Raising a lower bound with T1 and T2 operators, a few at a time: 4 electrons in 5 orbitals of BeN⁻ at 2.45 Å

BeN⁻, with its nuclei 2.45 Å apart along z. We keep 4 electrons in 5 atom-centred combinations of ROHF/cc-pVDZ orbitals of the triplet, and freeze the other 8. They are 1 = s(Be), 2 = pz(N), 3 = py(N), 4 = py(Be), 5 = p(Be→N).

Let a_p and b_p remove an up and a down electron from orbital p, and E_pq = a_p†a_q + b_p†b_q. Then H = Σ h_pq E_pq + ½ Σ (pq|rs) (E_pq E_rs − δ_qr E_ps) is defined by these rounded integrals, with h_pq = h_qp and (pq|rs) = (qp|rs) = (rs|pq). Any others are set to zero. That can drop small repulsion integrals, apart from their mean field, which we add to h. With that and the rounding, this H is only a model of the active space. Energies are in millihartree.
h11 = −805, h22 = −1091, h33 = −1076, h44 = −706, h55 = −750, h12 = 34, h15 = −76, h25 = 77, h34 = −23
(11|11) = 336, (11|22) = 182, (11|33) = 178, (11|44) = 331, (11|55) = 323, (22|22) = 687, (22|33) = 604, (22|44) = 200, (22|55) = 270, (33|33) = 657, (33|44) = 197, (33|55) = 258, (44|44) = 365, (44|55) = 333, (55|55) = 387
(14|14) = 70, (15|15) = 56, (23|23) = 34, (25|25) = 8, (35|35) = 5, (45|45) = 24
(11|12) = −5, (11|15) = −17, (11|25) = 3, (11|34) = −7, (22|12) = 8, (22|15) = 47, (22|25) = 14, (22|34) = −3, (33|12) = 7, (33|15) = 44, (33|25) = 12, (33|34) = −4, (44|12) = −3, (44|15) = 12, (44|34) = −6, (55|12) = −6, (55|15) = 31, (55|25) = −3, (55|34) = −3
(12|15) = 2, (13|14) = −2, (14|23) = −3, (14|35) = 3, (14|45) = 15, (15|25) = −7, (15|34) = 3, (23|45) = −3

E₀ is the lowest energy of this finite-basis H for 4 electrons with total spin 1. ⟨H⟩ is linear in the moments γ_pq = ⟨E_pq⟩ and Γ(pq|rs) = ⟨E_pq E_rs⟩ − δ_qr γ_ps, the spin-free one- and two-electron reduced density matrices (RDMs). As H is real, we can take the state to be real, with γ_pq = γ_qp and Γ(pq|rs) = Γ(rs|pq) = Γ(qp|sr). Minimizing ⟨H⟩ over all values of the moments that meet a chosen set of necessary conditions is a semidefinite program, and gives a lower bound (the variational 2-RDM method, or bootstrap).

Our operators are the excitations E_pq, the triplet excitations M_pq = √6 b_p†a_q, the singlet pairs S_pq = b_q a_p + b_p a_q, the triplet pairs T_pq = √6 a_q a_p, the hole pairs S† and T†, and c_p = √2 a_p and c†. The square roots only clear fractions. Averaging a state over all directions of its spin leaves γ and Γ unchanged, so we always do so, for trial states too. Then γ and Γ determine the averages of our operators' products, through ⟨a_p†a_q⟩ = γ_pq/2, ⟨a_p†b_r†b_s a_q⟩ = [2Γ(pq|rs) + Γ(ps|rq)]/6 and ⟨a_p†a_r†a_s a_q⟩ = [Γ(pq|rs) − Γ(ps|rq)]/6, and the same with a and b exchanged.

The N-representability conditions that we impose are:
- Sum rules, two for the number of electrons and one for the total spin: Σ γ_pp = 4, Σ_r Γ(pq|rr) = 3γ_pq and Σ Γ(pq|qp) = −4.
- The square O†O has ⟨O†O⟩ ≥ 0 for every real combination O of the operators in a chosen basis, so that their moment matrix ⟨A†B⟩ is positive semidefinite. It has a block for each type of operator, and the constant 1 counts as type E. Complete blocks give the P (S, T), Q (S†, T†) and G (E, M) conditions.

For a cubic operator O, the three-body terms cancel in the anticommutator {O†, O} = O†O + OO†, which we take as its square. So ⟨{O†, O}⟩ ≥ 0 is one more condition on the same moments (Erdahl). Cubic operators in the basis get blocks of their own, with entries ⟨{A†, B}⟩. The blocks Ec and Ma hold the products E_pq c_r (spin 1/2) and M_pq a_r (spin 3/2), and if complete they give the T2 condition. Sc and Ta hold S_pq c_r (spin 1/2) and T_pq a_r (spin 3/2), and give T1. Not all are independent, as S_pq c_r + S_qr c_p + S_rp c_q = 0.

This H is small enough to diagonalize, so we do that first. To make a trial state, we take the main kets of the exact lowest state, and optimize and round their amplitudes. This trial state, which we don't normalize, gives an upper bound. In its kets, pq creates the singlet pair a_p†b_q† + a_q†b_p†, pp creates a_p†b_p†, and a lone p creates a_p†.
ψ = 200|11 2 3⟩ + 67|11 3 5⟩ − 41|44 2 3⟩ + 31|11 2 4⟩ − 27|25 1 3⟩ + 26|22 1 3⟩ − 22|55 2 3⟩ + 13|22 1 4⟩ − 13|44 3 5⟩ + 9|55 1 3⟩ − 7|15 2 3⟩ + 6|22 3 5⟩ − 6|25 1 4⟩ + 5|11 4 5⟩ − 4|55 2 4⟩ − 3|23 1 5⟩ + 2|33 2 4⟩
Its energy is U ≈ −2213.833, and its correlation energy, counted from the determinant of its most occupied natural orbitals, is 25. The orbitals hold 1.86, 0.92, 0.98, 0.10 and 0.14 electrons. By the gap we mean U minus the lower bound, and by a gain or loss a rise or fall of the lower bound. We also use E₀ to judge our progress and decide when to stop.

We start with every linear and quadratic operator in the basis. The bound is then −2223.40.

At each step we look for single operators or small groups that would rule out the current minimizer, and shortlist them, mainly by cheap estimates that use ψ. We try each candidate by solving again, and keep the one that raises the bound most per operator. Those that we show or work through are picked afterwards: the winner, and a sample that favours large gains and violations. Choices are made before rounding, and ties or very near ties are broken arbitrarily. Gains, losses and computed bounds follow from the rounded gaps, so a very small gain or loss shows as zero. Moments, matrix entries, weights and other diagnostics are each rounded from unrounded values, so they can disagree in the last digits, or show as zero when small. Numbers are computed in floating point unless they are called proved. Proved bounds are rounded outwards, and the windows between them come from the printed numbers, as do percentages. By the minimizer we mean the optimal moments, taken near their analytic centre if they aren't unique.

In tables, O combines the new operators, and perhaps some already in the basis, so that its square has a negative average at the minimizer.

Steps 1 to 5, showing only what we keep:
step | gap | add | O | ⟨{O†, O}⟩ | in ψ | gain
1 | 9.57 | S11c4, S12c4, S15c4 | S15c4 − 0.5 S12c4 − 0.4 S11c4 | −0.13 | 0.020 | 1.04
2 | 8.53 | S14c5, S24c5 | S14c5 + 0.2 S11c4 − 0.2 S24c5 | −0.026 | 0.019 | 0.61
3 | 7.92 | S11c3 | S15c4 − 0.8 S11c4 + 0.2 S11c3 | −0.024 | 0.081 | 0.44
4 | 7.48 | S55c4 | S11c4 − 0.3 S12c4 − 0.2 S11c3 + 0.15 S55c4 | −0.042 | 0.035 | 0.31
5 | 7.17 | S44c3 | S11c4 − 0.3 S12c4 − 0.25 S11c3 + 0.15 S55c4 − 0.1 S44c3 | −0.026 | 0.047 | 0.28

The dual solution is a certificate: it writes ⟨H⟩ as the bound plus nonnegative terms, such as weighted squares. A term's slack is its value in ψ, so the slacks add up to the gap and show where the bound, or ψ, falls short. In a tight certificate, an operator's square can therefore have a large weight only if the operator nearly annihilates ψ. A certificate's split into squares isn't unique, so squares that we quote in different places can come from different splits. If a square averages to −v at the minimizer, forcing it up to zero should raise the bound by about kv²/2, where k is its stiffness. A new operator often gains more than that, since it allows other squares too. One extra solve gives the stiffness of every square: 1/k = gᵀ(∇²Φ)⁻¹g, where g is the gradient of that average with respect to the independent moments, and Φ = −μ Σ log det is the interior-point solver's barrier, summed over the blocks and scalar inequalities, at the central path's point with μ = gap/200.

Step 6. The gap is 6.89. We try 43 candidates, and show 8.
Terms with most slack, taking at most one from each block: the square of E55 + 0.98 E11 + 0.96 E44 − 1.93 + … with weight 170 has 1.8; the square of M15 + 0.42 M55 + 0.34 M12 − 0.23 M44 + … with weight 23 has 0.7.
(a) The minimizer has Γ(33|55) = 0.19 (0.14 in ψ). For A = E53c3,
⟨{A†, A}⟩ = γ55 + Γ(33|33) − Γ(33|55) = −0.012
So O = A has ⟨{O†, O}⟩ = −0.012, against 0.0027 in ψ.
Adding E53c3 would give the enlarged matrix the lowest eigenvalue −0.012, whose eigenvector's square has stiffness 1900, which suggests a gain of 0.14. It gains 0.20.
(b) The minimizer has Γ(25|52) = 0.05 (0.01 in ψ; coefficient 8 in ⟨H⟩, counting every term with this moment) and γ25 = −0.338 (−0.319 in ψ; coefficient 154 in ⟨H⟩). For A = M52a5, B = M22a5 and C = M51a5,
⟨{A†, A}⟩ = 3γ55 − Γ(22|55) − 2Γ(25|52) − 3Γ(55|55) = 0.270
⟨{A†, B}⟩ = 3γ25 − 3Γ(22|25) − 3Γ(25|55) = −0.860, ⟨{B†, B}⟩ = 3γ22 − 3Γ(22|22) − Γ(22|55) − 2Γ(25|52) = 2.44
⟨{A†, C}⟩ = −Γ(12|55) − 2Γ(15|52) = 0.10, ⟨{B†, C}⟩ = −2Γ(12|25) − Γ(15|22) = −0.49, ⟨{C†, C}⟩ = 3γ55 − Γ(11|55) − 2Γ(15|51) − 3Γ(55|55) = 0.46
So O = A + 0.4B + 0.2C has ⟨{O†, O}⟩ = −0.048, against 0.021 in ψ.
Adding M22a5, M51a5 and M52a5 would give eigenvalue −0.040 and stiffness 280, so we expect 0.22. They gain 0.26, though none of them helps alone.
Gains from other candidates: E31c2, E31c5 and E42c1 → 0.01; S13c4 → 0.05; S13c4 and S23c4 → 0.15; S24c1 → 0.09; S33c4 → 0.09; S45c2 → 0.10.
We keep E53c3, which takes two electrons from py(N) and puts one into p(Be→N).

Step 7. The gap is 6.69. We try 59 candidates, and show 9.
Slack in each block or other part of the certificate, leaving out any that rounds to zero: E 3.6, M 1.2, S 0.9, T 0.1, Ec 0.1, Sc 0.8.
The off-diagonal moments that lower the minimizer's energy most, relative to ψ, are γ25 = −0.341 (−0.319 in ψ; coefficient 154 in ⟨H⟩), γ12 = −0.21 (−0.16 in ψ; coefficient 68 in ⟨H⟩) and γ34 = 0.20 (0.15 in ψ; coefficient −46 in ⟨H⟩).
The minimizer has γ44 = 0.14 (0.10 in ψ) and γ55 = 0.18 (0.14 in ψ). For A = S15c4, B = S12c4, C = S14c2 and D = S11c4,
⟨{A†, A}⟩ = 4 − 2γ11 − 2γ44 − 2γ55 + Γ(11|44) + 2Γ(11|55) + 2Γ(15|51) + Γ(44|55) = 0.049
⟨{A†, B}⟩ = −2γ25 + 2Γ(11|25) + 2Γ(12|51) + Γ(25|44) = 0.0639, ⟨{B†, B}⟩ = 4 − 2γ11 − 2γ22 − 2γ44 + 2Γ(11|22) + Γ(11|44) + 2Γ(12|21) + Γ(22|44) = 0.187
⟨{A†, C}⟩ = γ25 − Γ(11|25) − Γ(12|51) + Γ(24|45) = −0.023, ⟨{B†, C}⟩ = −2 + γ11 + γ22 + γ44 − Γ(11|22) − Γ(11|44) − Γ(12|21) − Γ(14|41) + Γ(24|42) = −0.104, ⟨{C†, C}⟩ = 4 − 2γ11 − 2γ22 − 2γ44 + Γ(11|22) + 2Γ(11|44) + 2Γ(14|41) + Γ(22|44) = 0.110
⟨{A†, D}⟩ = −4γ15 + 4Γ(11|15) + 2Γ(15|44) = 0.083, ⟨{B†, D}⟩ = −4γ12 + 4Γ(11|12) + 2Γ(12|44) = 0.005, ⟨{C†, D}⟩ = 2γ12 − 2Γ(11|12) + 2Γ(14|42) = −0.049, ⟨{D†, D}⟩ = 8 − 8γ11 − 4γ44 + 4Γ(11|11) + 4Γ(11|44) = 0.265
So O = A − 0.6B − 0.5C − 0.4D has ⟨{O†, O}⟩ = −0.013, against 0.020 in ψ.
Adding S14c2 would give eigenvalue −0.015 and stiffness 1100, so we expect 0.12. It gains 0.15.
Other candidates:
add | lowest eigenvector of the enlarged matrix | eigenvalue −v | eigenvector's square in ψ | k | kv²/2 | gain
E11c3, E13c1, E33c3 | 0.9 E13c1 + 0.5 E11c3 − 0.09 E33c3 | −0.017 | 0.025 | 99 | 0.01 | 0.02
E21c1, E31c3, E31c4 | E31c4 − 0.2 E31c3 − 0.1 E21c1 + … | −0.041 | 0.039 | 91 | 0.08 | 0.08
E31c3, E31c4, E32c4 | E31c4 − 0.2 E31c3 − 0.2 E32c4 + … | −0.045 | 0.030 | 120 | 0.12 | 0.11
M22a5, M51a5, M52a5 | 0.9 M52a5 + 0.4 M22a5 + 0.2 M51a5 | −0.045 | 0.015 | 330 | 0.33 | 0.43
S12c3 | 0.6 S11c4 + 0.5 S14c5 − 0.5 S12c4 + 0.09 S12c3 + … | −0.0046 | 0.018 | 770 | 0.01 | 0.03
S13c4, S23c4 | S13c4 − 0.3 S23c4 | −0.040 | 0.020 | 140 | 0.11 | 0.09
S24c1 | 0.7 S15c4 + 0.6 S24c1 + 0.3 S14c5 − 0.2 S11c4 + … | −0.018 | 0.0081 | 620 | 0.10 | 0.15
S33c4 | 0.9 S33c4 + 0.3 S11c4 − 0.2 S12c4 − 0.2 S44c3 + … | −0.061 | 0.035 | 37 | 0.07 | 0.08
We keep S14c2, which takes three electrons from s(Be), pz(N) and py(Be). Since S14c2 takes an electron from the nearly empty py(Be), and its adjoint puts an electron into the nearly full s(Be), both nearly annihilate ψ, and its square averages to only 0.063 there. The new certificate has S14c2 in the square of S15c4 − 0.59 S11c4 − 0.52 S14c2 + 0.44 S14c5 + …, with weight 9.2, and its cross terms with S14c2 supply 5.4 of the coefficient 6 of Γ(11|25) in ⟨H⟩.

Step 8. The gap is 6.54. We try 48 candidates, and show 8.
(a) The minimizer has Γ(25|52) = 0.06 (0.01 in ψ; coefficient 8 in ⟨H⟩) and γ25 = −0.341 (−0.319 in ψ; coefficient 154 in ⟨H⟩). For A = M52a5, B = M22a5 and C = M51a5,
⟨{A†, A}⟩ = 3γ55 − Γ(22|55) − 2Γ(25|52) − 3Γ(55|55) = 0.254
⟨{A†, B}⟩ = 3γ25 − 3Γ(22|25) − 3Γ(25|55) = −0.843, ⟨{B†, B}⟩ = 3γ22 − 3Γ(22|22) − Γ(22|55) − 2Γ(25|52) = 2.42
⟨{A†, C}⟩ = −Γ(12|55) − 2Γ(15|52) = 0.10, ⟨{B†, C}⟩ = −2Γ(12|25) − Γ(15|22) = −0.51, ⟨{C†, C}⟩ = 3γ55 − Γ(11|55) − 2Γ(15|51) − 3Γ(55|55) = 0.47
So O = A + 0.4B + 0.2C has ⟨{O†, O}⟩ = −0.056, against 0.021 in ψ.
Adding M22a5, M51a5 and M52a5 would give eigenvalue −0.048 and stiffness 330, so we expect 0.38. They gain 0.44, though none of them helps alone.
(b) The minimizer has Γ(25|43) = −0.14 (−0.06 in ψ; coefficient 0 in ⟨H⟩) and Γ(11|33) = 1.75 (1.82 in ψ). For A = S14c2, B = S13c5 and C = S12c4,
⟨{A†, A}⟩ = 4 − 2γ11 − 2γ22 − 2γ44 + Γ(11|22) + 2Γ(11|44) + 2Γ(14|41) + Γ(22|44) = 0.112
⟨{A†, B}⟩ = Γ(25|43) = −0.141, ⟨{B†, B}⟩ = 4 − 2γ11 − 2γ33 − 2γ55 + 2Γ(11|33) + Γ(11|55) + 2Γ(13|31) + Γ(33|55) = 0.159
⟨{A†, C}⟩ = −2 + γ11 + γ22 + γ44 − Γ(11|22) − Γ(11|44) − Γ(12|21) − Γ(14|41) + Γ(24|42) = −0.098, ⟨{B†, C}⟩ = Γ(23|45) = 0.09, ⟨{C†, C}⟩ = 4 − 2γ11 − 2γ22 − 2γ44 + 2Γ(11|22) + Γ(11|44) + 2Γ(12|21) + Γ(22|44) = 0.19
So O = A + 0.8B + 0.1C has ⟨{O†, O}⟩ = −0.015, against 0.084 in ψ.
Adding S13c5 would give eigenvalue −0.025 and stiffness 290, so we expect 0.09. It gains 0.20.
Gains from other candidates: S12c3 → 0.06; S13c4 and S23c4 → 0.11; S23c1 → 0.07; S25c4 → 0.04; S33c4 → 0.13; S35c1 → 0.11.
We keep S13c5, which takes three electrons from s(Be), py(N) and p(Be→N). The new certificate has S13c5 in the square of S11c4 − 0.77 S15c4 + 0.43 S14c2 + 0.23 S13c5 + …, with weight 19.

Step 9. The gap is 6.34. We try 62 candidates, and show 8.
(a) The minimizer has γ33 = 0.951 (0.975 in ψ) and Γ(11|34) = 0.37 (0.27 in ψ; coefficient −14 in ⟨H⟩). For A = E31c4, B = E31c3 and C = E32c4,
⟨{A†, A}⟩ = 2γ33 + Γ(11|44) + 2Γ(13|31) − Γ(33|44) = 0.071
⟨{A†, B}⟩ = Γ(11|34) − Γ(33|34) = 0.369, ⟨{B†, B}⟩ = 2γ33 + Γ(11|33) + 2Γ(13|31) − Γ(33|33) = 1.81
⟨{A†, C}⟩ = Γ(12|44) + 2Γ(13|32) = 0.060, ⟨{B†, C}⟩ = Γ(12|34) = −0.14, ⟨{C†, C}⟩ = 2γ33 + Γ(22|44) + 2Γ(23|32) − Γ(33|44) = 0.36
So O = A − 0.2B − 0.2C has ⟨{O†, O}⟩ = −0.025, against 0.029 in ψ.
Adding E31c3, E31c4 and E32c4 would give eigenvalue −0.025 and stiffness 120, so we expect 0.04. They gain 0.04, and separately they gain 0.00, 0.00 and 0.00.
(b) The minimizer has γ44 = 0.14 (0.10 in ψ) and γ34 = 0.20 (0.15 in ψ; coefficient −46 in ⟨H⟩). For A = S33c4 and B = S44c3,
⟨{A†, A}⟩ = 8 − 8γ33 − 4γ44 + 4Γ(33|33) + 4Γ(33|44) = 0.125
⟨{A†, B}⟩ = 4γ34 − 4Γ(33|34) − 4Γ(34|44) = 0.84, ⟨{B†, B}⟩ = 8 − 4γ33 − 8γ44 + 4Γ(33|44) + 4Γ(44|44) = 3.68
So O = A − 0.2B has ⟨{O†, O}⟩ = −0.064, against 0.027 in ψ.
Adding S33c4 would give eigenvalue −0.084 and stiffness 42, so we expect 0.15. It gains 0.17.
Gains from other candidates: E25c1, E31c3 and E31c4 → 0.02; M22a5, M51a5 and M52a5 → 0.39; M22a5 and M52a5 → 0.16; S13c2 → 0.04; S13c4 and S23c4 → 0.04; S45c2 → 0.08.
We keep S33c4, which takes three electrons from py(N) and py(Be). The new certificate has S33c4 in the square of S14c2 − 0.88 S33c4 + 0.82 S14c5 − 0.65 S15c4 + …, with weight 2.7.

Step 10. The gap is 6.17. We try 58 candidates, and show 8.
The minimizer has γ44 = 0.14 (0.10 in ψ) and Γ(25|43) = −0.13 (−0.06 in ψ; coefficient 0 in ⟨H⟩). For A = S14c2, B = S13c5, C = S15c4 and D = S22c4,
⟨{A†, A}⟩ = 4 − 2γ11 − 2γ22 − 2γ44 + Γ(11|22) + 2Γ(11|44) + 2Γ(14|41) + Γ(22|44) = 0.1109
⟨{A†, B}⟩ = Γ(25|43) = −0.1272, ⟨{B†, B}⟩ = 4 − 2γ11 − 2γ33 − 2γ55 + 2Γ(11|33) + Γ(11|55) + 2Γ(13|31) + Γ(33|55) = 0.166
⟨{A†, C}⟩ = γ25 − Γ(11|25) − Γ(12|51) + Γ(24|45) = −0.0297, ⟨{B†, C}⟩ = γ34 − Γ(11|34) − Γ(13|41) + Γ(35|54) = 0.0296, ⟨{C†, C}⟩ = 4 − 2γ11 − 2γ44 − 2γ55 + Γ(11|44) + 2Γ(11|55) + 2Γ(15|51) + Γ(44|55) = 0.052
⟨{A†, D}⟩ = 2γ12 − 2Γ(12|22) − 2Γ(12|44) − 2Γ(14|42) = −0.096, ⟨{B†, D}⟩ = 0, ⟨{C†, D}⟩ = 4Γ(12|52) = 0.181, ⟨{D†, D}⟩ = 8 − 8γ22 − 4γ44 + 4Γ(22|22) + 4Γ(22|44) = 0.876
So O = A + 0.9B − 0.8C + 0.3D has ⟨{O†, O}⟩ = −0.011, against 0.10 in ψ.
Adding S22c4 would give eigenvalue −0.012 and stiffness 370, so we expect 0.03. It gains 0.07.
Other candidates:
add | eigenvector | −v | in ψ | k | kv²/2 | gain
E31c3, E31c4, E32c4 | E31c4 − 0.2 E32c4 − 0.2 E31c3 + … | −0.029 | 0.029 | 130 | 0.05 | 0.05
M22a5, M51a5, M52a5 | 0.9 M52a5 + 0.3 M22a5 + 0.2 M51a5 | −0.049 | 0.014 | 300 | 0.36 | 0.36
M22a5, M52a5 | 0.9 M52a5 + 0.3 M22a5 | −0.035 | 0.017 | 230 | 0.14 | 0.14
S13c4, S23c4, S44c1 | 0.9 S13c4 − 0.3 S23c4 − 0.2 S44c1 | −0.035 | 0.020 | 150 | 0.09 | 0.08
S13c4, S33c2, S34c2 | 0.7 S13c4 + 0.7 S33c2 + 0.2 S34c2 | −0.036 | 0.018 | 170 | 0.11 | 0.11
S22c3, S22c4, S35c2 | 0.7 S22c3 + 0.4 S35c2 + 0.4 S15c4 − 0.3 S22c4 + … | −0.045 | 0.035 | 300 | 0.30 | 0.49
S45c2 | 0.7 S15c4 − 0.4 S14c2 − 0.4 S13c5 + 0.2 S45c2 + … | −0.0059 | 0.021 | 1700 | 0.03 | 0.08
We keep S22c3, S22c4 and S35c2. The new certificate has S35c2 in the square of S22c3 + 0.64 S15c4 + 0.63 S35c2 + 0.58 S11c4 + …, with weight 6.0.

Step 11. The gap is 5.68. We try 51 candidates, and show 8.
add | eigenvector | −v | in ψ | k | kv²/2 | gain
E31c3, E31c4, E32c4 | 0.9 E31c4 − 0.2 E32c4 − 0.2 E31c3 | −0.027 | 0.028 | 160 | 0.06 | 0.05
M22a5, M51a5, M52a5 | 0.9 M52a5 + 0.3 M22a5 + 0.2 M51a5 | −0.036 | 0.015 | 370 | 0.24 | 0.24
S12c3 | 0.7 S11c4 − 0.6 S12c4 − 0.3 S33c4 + 0.2 S12c3 + … | −0.0066 | 0.025 | 670 | 0.01 | 0.07
S13c2 | 0.7 S12c4 − 0.3 S11c4 − 0.3 S22c4 + 0.3 S13c2 + … | −0.011 | 0.052 | 330 | 0.02 | 0.06
S13c2, S23c5 | 0.5 S12c4 + 0.4 S13c5 − 0.3 S11c4 + 0.3 S33c4 + … | −0.019 | 0.056 | 390 | 0.07 | 0.12
S13c2, S23c5, S55c3 | 0.6 S23c5 − 0.5 S33c4 − 0.4 S13c5 − 0.3 S13c2 + … | −0.029 | 0.035 | 400 | 0.17 | 0.34
S13c4, S23c4 | S13c4 − 0.3 S23c4 | −0.023 | 0.020 | 190 | 0.05 | 0.05
S23c1 | 0.6 S23c1 − 0.5 S22c3 − 0.4 S35c2 − 0.3 S11c4 + … | −0.016 | 0.025 | 470 | 0.06 | 0.13
We keep S23c1, which takes three electrons from s(Be), pz(N) and py(N). The new certificate has S23c1 in the square of S11c4 + 0.58 S22c3 + 0.42 S35c2 − 0.39 S23c1 + …, with weight 12, and its cross terms with S23c1 supply 10 of the coefficient 16 of Γ(12|22) in ⟨H⟩.

Step 12. The gap is 5.55. We try 52 candidates, and show 9.
add | eigenvector | −v | in ψ | k | kv²/2 | gain
E11c3, E13c1, E14c2 | 0.9 E13c1 + 0.4 E11c3 + 0.06 E14c2 | −0.013 | 0.024 | 230 | 0.02 | 0.03
E25c1, E31c3, E31c4, E34c1, E34c2 | 0.7 E31c4 − 0.6 E34c1 − 0.3 E25c1 − 0.1 E31c3 + … | −0.056 | 0.049 | 79 | 0.12 | 0.16
M12a5, M22a5, M51a2, M51a5, M52a5 | 0.8 M52a5 + 0.4 M51a5 + 0.4 M22a5 + 0.1 M51a2 + … | −0.050 | 0.010 | 510 | 0.64 | 0.56
M22a5, M51a5, M52a5 | 0.9 M52a5 + 0.3 M22a5 + 0.2 M51a5 | −0.040 | 0.014 | 360 | 0.29 | 0.28
M22a5, M52a5 | 0.9 M52a5 + 0.3 M22a5 | −0.025 | 0.017 | 270 | 0.08 | 0.08
S12c3 | 0.5 S12c4 − 0.4 S23c1 + 0.3 S33c4 − 0.2 S12c3 + … | −0.0093 | 0.037 | 540 | 0.02 | 0.06
S13c2 | 0.5 S12c4 + 0.4 S33c4 + 0.3 S15c4 + 0.3 S13c2 + … | −0.011 | 0.049 | 360 | 0.02 | 0.06
S23c5 | 0.6 S13c5 + 0.5 S14c2 − 0.3 S23c1 − 0.2 S23c5 + … | −0.0022 | 0.046 | 880 | <0.01 | 0.01
S45c2 | 0.6 S15c4 − 0.4 S12c4 + 0.3 S13c5 + 0.2 S45c2 + … | −0.0079 | 0.022 | 700 | 0.02 | 0.06
We keep M12a5, M22a5, M51a2, M51a5 and M52a5. The new certificate has M12a5 in the square of M52a5 + 0.72 M51a5 + 0.48 M22a5 + 0.1 M12a5 + …, with weight 10, and its cross terms with M12a5 supply −2.0 of the coefficient −12 of Γ(12|55) in ⟨H⟩.

Step 13. The gap is 4.99. We try 51 candidates, and show 11.
Terms with most slack: the square of E11 + 0.99 E44 + 0.99 E55 − 2.06 + … with weight 159 has 1.3; the square of S14c5 − 0.89 S15c4 − 0.51 S22c3 + 0.44 S14c2 + … with weight 9.1 has 0.6.
(a) The minimizer has γ44 = 0.14 (0.10 in ψ) and γ55 = 0.172 (0.140 in ψ). For A = S15c4, B = S25c4, C = S55c4 and D = S11c3,
⟨{A†, A}⟩ = 4 − 2γ11 − 2γ44 − 2γ55 + Γ(11|44) + 2Γ(11|55) + 2Γ(15|51) + Γ(44|55) = 0.0518
⟨{A†, B}⟩ = −2γ12 + Γ(12|44) + 2Γ(12|55) + 2Γ(15|52) = 0.221, ⟨{B†, B}⟩ = 4 − 2γ22 − 2γ44 − 2γ55 + Γ(22|44) + 2Γ(22|55) + 2Γ(25|52) + Γ(44|55) = 1.91
⟨{A†, C}⟩ = −4γ15 + 2Γ(15|44) + 4Γ(15|55) = −0.253, ⟨{B†, C}⟩ = −4γ25 + 2Γ(25|44) + 4Γ(25|55) = 1.24, ⟨{C†, C}⟩ = 8 − 4γ44 − 8γ55 + 4Γ(44|55) + 4Γ(55|55) = 6.24
⟨{A†, D}⟩ = 2Γ(15|34) = 0.116, ⟨{B†, D}⟩ = 0, ⟨{C†, D}⟩ = 0, ⟨{D†, D}⟩ = 8 − 8γ11 − 4γ33 + 4Γ(11|11) + 4Γ(11|33) = 3.66
So O = A − 0.16B + 0.07C − 0.03D has ⟨{O†, O}⟩ = −0.0063, against 0.0062 in ψ.
Adding S25c4 would give eigenvalue −0.013 and stiffness 790, so we expect 0.07. It gains 0.19.
(b) The minimizer has γ33 = 0.952 (0.975 in ψ) and Γ(13|32) = 0.047 (0.020 in ψ; coefficient 0 in ⟨H⟩). For A = E31c4, B = E32c4 and C = E31c3,
⟨{A†, A}⟩ = 2γ33 + Γ(11|44) + 2Γ(13|31) − Γ(33|44) = 0.055
⟨{A†, B}⟩ = Γ(12|44) + 2Γ(13|32) = 0.069, ⟨{B†, B}⟩ = 2γ33 + Γ(22|44) + 2Γ(23|32) − Γ(33|44) = 0.34
⟨{A†, C}⟩ = Γ(11|34) − Γ(33|34) = 0.35, ⟨{B†, C}⟩ = Γ(12|34) = −0.14, ⟨{C†, C}⟩ = 2γ33 + Γ(11|33) + 2Γ(13|31) − Γ(33|33) = 1.81
So O = A − 0.3B − 0.2C has ⟨{O†, O}⟩ = −0.040, against 0.032 in ψ.
Adding E31c3, E31c4 and E32c4 would give eigenvalue −0.037 and stiffness 160, so we expect 0.11. They gain 0.09, though none of them helps alone.
Gains from other candidates: M11a2 → 0.05; M11a2 and M34a5 → 0.09; M21a5 → 0.04; M34a5 → 0.05; S13c4 and S23c4 → 0.08; S13c4, S23c4 and S44c1 → 0.13; S35c1 → 0.04; S45c2 → 0.19; S55c3 → 0.02.
We keep S25c4, which takes three electrons from pz(N), py(Be) and p(Be→N). To see why S15c4 and S25c4 go together, note that (S15c4)†|22 1 3⟩ = (S25c4)†|11 2 3⟩. These kets have amplitudes 26 and 200 in ψ, so they cancel in the adjoint of S15c4 − 0.13 S25c4. Its square averages to 0.023 in ψ, against 0.041 for S15c4 alone. The new certificate has S25c4 in the square of S15c4 + 0.6 S14c5 + 0.31 S11c4 − 0.21 S25c4 + …, with weight 19, and its cross terms with S25c4 supply 11 of the coefficient 68 of γ12 in ⟨H⟩.

Step 14. The gap is 4.80. We try 64 candidates, and show 9.
Slack by part: E 2.37, M 0.30, S 0.55, S† 0.03, Ec 0.09, Ma 0.22, Sc 1.24.
Off the diagonal, the energy is lowered most by γ12 = −0.20 (−0.16 in ψ; coefficient 68 in ⟨H⟩), γ34 = 0.19 (0.15 in ψ; coefficient −46 in ⟨H⟩), Γ(14|41) = −0.053 (−0.025 in ψ; coefficient 70 in ⟨H⟩) and γ25 = −0.332 (−0.319 in ψ; coefficient 154 in ⟨H⟩).
add | eigenvector | −v | in ψ | k | kv²/2 | gain
E23c3 | E53c3 + 0.1 E23c3 | −0.0010 | 0.0016 | 22000 | 0.01 | 0.03
M11a2 | 0.8 M52a5 + 0.4 M51a5 + 0.3 M22a5 − 0.2 M11a2 + … | −0.0031 | 0.011 | 5800 | 0.03 | 0.05
M11a2, M11a5 | 0.7 M52a5 − 0.4 M11a2 + 0.3 M51a5 + 0.3 M22a5 + … | −0.0060 | 0.014 | 1500 | 0.03 | 0.08
M11a2, M34a5 | 0.8 M52a5 + 0.4 M51a5 + 0.4 M22a5 − 0.2 M11a2 + … | −0.0052 | 0.013 | 5600 | 0.08 | 0.09
S12c3 | 0.5 S12c4 − 0.5 S11c4 + 0.4 S33c4 − 0.3 S12c3 + … | −0.015 | 0.040 | 310 | 0.03 | 0.09
S13c2 | 0.6 S12c4 + 0.4 S33c4 − 0.4 S11c4 + 0.3 S13c2 + … | −0.016 | 0.045 | 270 | 0.03 | 0.09
S13c4, S23c4 | S13c4 − 0.3 S23c4 | −0.012 | 0.020 | 160 | 0.01 | 0.01
S23c5 | 0.5 S14c5 + 0.4 S14c2 + 0.4 S33c4 − 0.3 S23c5 + … | −0.0043 | 0.033 | 720 | 0.01 | 0.01
S25c3 | 0.5 S14c5 + 0.4 S14c2 + 0.4 S33c4 + 0.2 S25c3 + … | −0.0040 | 0.031 | 890 | 0.01 | 0.01
We keep S12c3, which takes three electrons from s(Be), pz(N) and py(N). The new certificate has S12c3 in the square of S11c4 + 0.93 S14c5 − 0.62 S12c4 + 0.26 S12c3 − 0.23 S11c3 + …, with weight 5.5, and its cross terms with S12c3 supply −2.6 of the coefficient −10 of Γ(11|12) in ⟨H⟩.

Step 15. The gap is 4.71. We try 64 candidates, and show 6.
add | eigenvector | −v | in ψ | k | kv²/2 | gain
E31c3, E31c4, E32c4 | 0.9 E31c4 − 0.2 E32c4 − 0.2 E31c3 + … | −0.014 | 0.029 | 150 | 0.01 | 0.01
M11a2 | 0.8 M52a5 + 0.4 M51a5 + 0.3 M22a5 − 0.2 M11a2 + … | −0.0031 | 0.011 | 5900 | 0.03 | 0.05
M11a2, M34a5 | 0.8 M52a5 + 0.4 M51a5 + 0.4 M22a5 − 0.2 M11a2 + … | −0.0050 | 0.012 | 5700 | 0.07 | 0.10
S23c5 | 0.6 S33c4 + 0.4 S13c5 − 0.3 S23c1 − 0.3 S23c5 + … | −0.010 | 0.034 | 630 | 0.03 | 0.04
S23c5, S55c3 | 0.6 S33c4 − 0.6 S23c5 + 0.3 S22c4 + 0.3 S13c5 + … | −0.021 | 0.018 | 380 | 0.08 | 0.15
S25c3, S55c3 | 0.6 S33c4 + 0.5 S25c3 + 0.3 S35c2 + 0.3 S22c4 + … | −0.018 | 0.016 | 470 | 0.08 | 0.15
We keep S23c5 and S55c3.

At steps 1, 5, 12 and 14 we also tried adding many operators at once and pruning them, but got no better small group. With 25 operators added, the bound is −2218.39 and the gap is 4.56. We stop here, after trying one more step and undoing it, because its best candidate, M21a5 and M34a5, would gain 0.09, which is only 0.045 per operator. Adding many operators at once and pruning them gives no better small group.

To judge what completing one block would gain, we can add up kv²/2 over the negative eigenvectors that it would have at the last minimizer:
block | lowest eigenvalue | Σ kv²/2 | gain
Ec | −0.064 | 5.7 | 3.09
Ma | −0.012 | 0.16 | 0.27
Sc | −0.062 | 0.47 | 0.79
Ta | 0.025 | 0 | 0.00
Completing every cubic block would leave a gap of 1.345.

The sum-of-squares certificate for the conditions that we chose, rounded to rational numbers and verified in exact arithmetic, proves E₀ ≥ −2218.40. These are some of its main squares:
weight | operator | slack
168 | E11 + 0.99 E44 + 0.99 E55 − 2.13 + … | 1.13
34 | S15c4 − 0.31 S14c2 − 0.25 S11c4 + 0.19 S22c3 + … | 0.33
26 | S14c5 + 0.34 S11c4 − 0.19 S33c4 − 0.18 S24c5 + … | 0.38
18 | S11c4 + 0.34 S22c3 + 0.25 S35c2 − 0.19 S11c3 + … | 0.33
14 | M52a5 + 0.59 M51a5 + 0.45 M22a5 + 0.17 M51a2 + … | 0.22
2.0 | S23c5 − 0.99 S33c4 − 0.8 S14c2 − 0.62 S13c5 + … | 0.16
Since S15c4 takes an electron from the nearly empty py(Be), and its adjoint puts an electron into the nearly full s(Be), both nearly annihilate ψ, and its square averages to only 0.041 there.
Note that (S14c5)†|22 1 3⟩ = (S24c5)†|11 2 3⟩. These kets have amplitudes 26 and 200 in ψ, so they cancel in the adjoint of S14c5 − 0.13 S24c5. Its square averages to 0.015 in ψ, against 0.050 for S14c5 alone.
Note that S11c4|11 2 4⟩ = S11c3|11 2 3⟩. These kets have amplitudes 31 and 200 in ψ, so they cancel in S11c4 − 0.15 S11c3. Its square averages to 0.10 in ψ, against 0.16 for S11c4 alone.

With the trial state, we have proved −2218.40 ≤ E₀ ≤ −2213.83, a window of 4.57, or 18% of ψ's correlation energy. Our earlier diagonalization gave E₀ ≈ −2214.01, so the lower bound is off by 4.39 and the upper by 0.18.